Weighted clusters for the spin-1/2 ring-exchange model on a four-coordinated tetragonal net, J = (1, 0.6, 0.2), K = 0.5

Spins 1/2 sit on an infinite four-coordinated tetragonal net. Its 3D cell has eight sites (A1 to A8), and A4(0,0,−1) is A4 shifted by (0,0,−1) cells. Each cell's 16 bonds form three symmetry classes:
class 1, J₁ = 1: A1–A2, A3–A4(0,0,−1), A5–A8, A6–A7 (making dimers)
class 2, J₂ = 0.6: A1–A3, A1–A5, A2–A4(0,−1,−1), A2–A8(−1,0,0), A3–A6, A4–A7(−1,0,1), A5–A6, A7–A8(0,1,0) (making squares)
class 3, J₃ = 0.2: A1–A2(0,0,−1), A3–A4, A5–A8(0,0,1), A6–A7(0,0,−1) (making dimers)
H = Σ J Sᵢ·Sⱼ + K Σ R counts each bond once, with K = 0.5 and ħ = 1. Each cell has a term R on the rings A1–A3–A6–A5 and A2–A4(0,−1,−1)–A7(−1,−1,0)–A8(−1,0,0). It is the cyclic permutation of the four spins plus its inverse. Bound the ground-state energy per site, e.

Bounds are rounded outwards (lower ones down, upper ones up), and a tiny safety margin can shift even round values. Unless stated otherwise, gaps and percentages come from the printed numbers.

Let c₁, c₂, c₃ be the means of ⟨S·S⟩ over each class and r that of ⟨R⟩ over the rings. Then e = 0.5 c₁ + 0.6 c₂ + 0.1 c₃ + 0.125 r. One bond has S·S = −3/4, 1/4 at total spin 0, 1, with levels −0.75, 0.25 in class 1; −0.45, 0.15 in class 2; −0.15, 0.05 in class 3. R lies between −2 and 2. Term by term, e ≥ −(1/2) × 0.75 − 0.45 − (1/2) × 0.15 − (1/4) × 1 = −1.1500.

Any state bounds e from above. These repeat a unit along the given cell vectors, perhaps with commuting or disjoint gates on top, so that interval arithmetic can evaluate them on the infinite lattice.
optimized unit | repeated by | e ≤
eight unentangled spins | (1,0,0) (0,1,0) (0,0,1) | −0.3 + 10⁻⁶
one 16-site cluster | (1,1,0) (1,−1,0) (0,0,1) | −0.4449
one 16-site cluster joined by two 4-site gates | (1,1,0) (1,−1,0) (0,0,1) | −0.4813

For Anderson's cluster bound, spread one cell's total couplings, 4 for c₁, 4.8 for c₂, 0.8 for c₃ and 1 for r, over the matching terms in a cluster, to make an operator W. Averaged over its symmetry copies, ⟨W⟩ = 8e in the ground state, so e ≥ λ/8 for its lowest eigenvalue λ. The weights can be tuned, and other terms added with weights that cancel over equivalent places, since neither changes that average. These are five of 38 clusters tried with tuned weights, each the best trade-off of bound and simplicity in its size range, except III, picked as a weaker contrast:
I, A1 with its four neighbours and three further sites: A1, A2, A2(0,0,−1), A3, A5, A6, A8, A4(0,0,−1)
II, a class-2 square with six of its eight neighbours: A1, A3, A6, A5, A2, A7, A8, A4(0,0,−1), A4, A8(0,0,1)
III, an octagon with two of its 14 neighbours: A1, A2, A1(0,0,1), A3(0,0,1), A6(0,0,1), A7, A6, A5, A3, A5(0,0,1)
IV, a class-1 bond with its six neighbours and five further sites: A1, A2, A2(0,0,−1), A3, A5, A1(0,0,1), A8(−1,0,0), A4(0,−1,−1), A6, A7(−1,−1,0), A1(0,0,−1), A3(0,−1,0), A5(−1,0,0)
V, a class-1 bond with its six neighbours and eight further sites: A1, A2, A1(0,0,1), A2(0,0,−1), A3, A5, A8(−1,0,0), A4(0,−1,−1), A6, A7(−1,−1,0), A1(0,0,−1), A2(0,0,1), A8, A3(0,−1,0), A4(0,0,−1), A5(−1,0,0)

The table has certified lower bounds on e, with the number of free weights in brackets. The gap is from a row's best bound to the best trial state's energy, relative to 0.5126, that state's depth below the infinite-temperature energy 0.03125.
cluster | sites | bonds by class | equal weights | tuned weights | added pair terms | added four-site terms | gap | seconds
I | 8 | 3+4+1 | −0.5842 | −0.5758 (2) | −0.5709 (6) | −0.5709 (27) | 17% | 0.3
II | 10 | 4+4+2 | −0.5612 | −0.5601 (1) | −0.5585 (6) | −0.5580 (34) | 15% | 0.7
III | 10 | 2+8+2 | −0.6371 | −0.5914 (2) | −0.5764 (7) | −0.5743 (35) | 18% | 0.8
IV | 13 | 4+8+2 | −0.6244 | −0.5501 (7) | −0.5449 (24) | not run | 12% | 5
V | 16 | 7+8+2 | −0.6030 | −0.5455 (3) | −0.5426 (12) | not run | 12% | 25
On V, tuned weights close 47% of the gap from −0.6030 and added pair terms 2.4%. The 8 sites of I beat the 10 of III by 0.0034.

Number the sites of V from 1 to 16. Each row's terms share its weight evenly.
for | terms | equal weight | mean in a ground state of that W | tuned weight
c₁ | 1–2 | 4/7 | −0.328 | 2.54
c₁ | 3–12, 4–11 | 8/7 | −0.722 | 0.05
c₁ | 5–15, 6–13, 7–16, 8–14 | 16/7 | −0.381 | 1.41
c₂ | 1–5, 1–6, 2–7, 2–8 | 2.4 | −0.185 | 3.72
c₂ | 5–9, 6–9, 7–10, 8–10 | 2.4 | −0.312 | 1.08
c₃ | 1–4, 2–3 | 0.8 | −0.131 | 0.8
r | 1–5–9–6, 2–8–10–7 | 1 | −1.642 | 1
Equal weights let c₁ be −0.722 on 3–12 but −0.328 on the equivalent 1–2. Tuning gives these two terms the weights 0.025 and 2.5, and both means become −0.413 in a mixture of the tuned W's lowest states. For total Sᶻ = 0, 1, 2, 3, 4, W's lowest levels are −4.3638, −4.3576, −4.3408, −4.2740, −4.0103, and no other sector goes below the least of them. With these rounded weights, interval Cholesky factorization proves W ≥ −4.3639, so e ≥ −0.5455.

That optimum still tells apart operators that the lattice makes equivalent. Added terms equalize the sets (a), (b) and (c) in turn, each the best of up to four tried, using four of the nine further free weights.
set | added terms | mean just before its turn | weight
(a) | S·S on 1–10, 2–9 | −0.152 | 0.4
(a) | S·S on 5–13, 6–15, 7–14, 8–16 | −0.197 | −0.4
(b) | S·S on 1–3, 2–4 | 0.124 | 0.3
(b) | S·S on 1–11, 2–12 | 0.091 | −0.3
(c) | S·S on 1–7, 1–8, 2–5, 2–6 | 0.067 | 0.6
(c) | S·S on 1–13, 1–15, 2–14, 2–16 | 0.053 | −1
(c) | S·S on 9–13, 9–15, 10–14, 10–16 | 0.062 | 0.4
The seven earlier weights are now 2.9, 0, 1.1, 3.7, 1.1, 0.8, 1. With this rounding, W ≥ −4.3437, so e ≥ −0.5430, a gain of 0.0025. With unrounded weights, the three steps bring 37%, 33% and 30% of the gain. The table's −0.5426 comes from a separate certificate, with all twelve free weights tuned to seven decimals.

The best lower bound is the table's entry for V with added pair terms, whose certificate isn't printed. So −0.5426 ≤ e ≤ −0.4813, which is 0.1813 to 0.2426 below the unentangled state's −0.3. Diagonalizing 16 sites with periods (1,0,0) (0,1,0) (0,0,2) gives an uncertified −0.5551, which the lower bound rules out for the infinite lattice.
uncertified mean | optimum of cluster V | best trial state | difference × coefficient in e
c₁ | −0.4187 | −0.4296 | −0.0055
c₂ | −0.2429 | −0.2268 | 0.0097
c₃ | −0.1562 | −0.0936 | 0.0063
r | −1.3749 | −0.9689 | 0.0508
The last column adds up to 0.0613, which is cluster V's gap.

Retuning cluster IV, without added terms, at other values of K gives these bounds, beside its uncertified means:
K | e ≥ | c₁ | c₂ | c₃ | r
−0.1 | −0.4716 | −0.48 | −0.33 | −0.22 | 0.55
0.1 | −0.4635 | −0.55 | −0.27 | −0.21 | −0.22
0.3 | −0.4918 | −0.51 | −0.25 | −0.19 | −0.90
0.7 | −0.6281 | −0.33 | −0.24 | −0.19 | −1.70
0.9 | −0.7174 | −0.28 | −0.25 | −0.18 | −1.84
1.3 | −0.9052 | −0.24 | −0.25 | −0.18 | −1.91
Used as a trial state at another K, the original ground state has energy e + (0.25 r)(K − 0.5), which can't be below that row's bound. Since e ≤ −0.4813, K = 0.1 gives r ≤ (−0.4635 + 0.4813)/(−0.1) ≤ −0.178.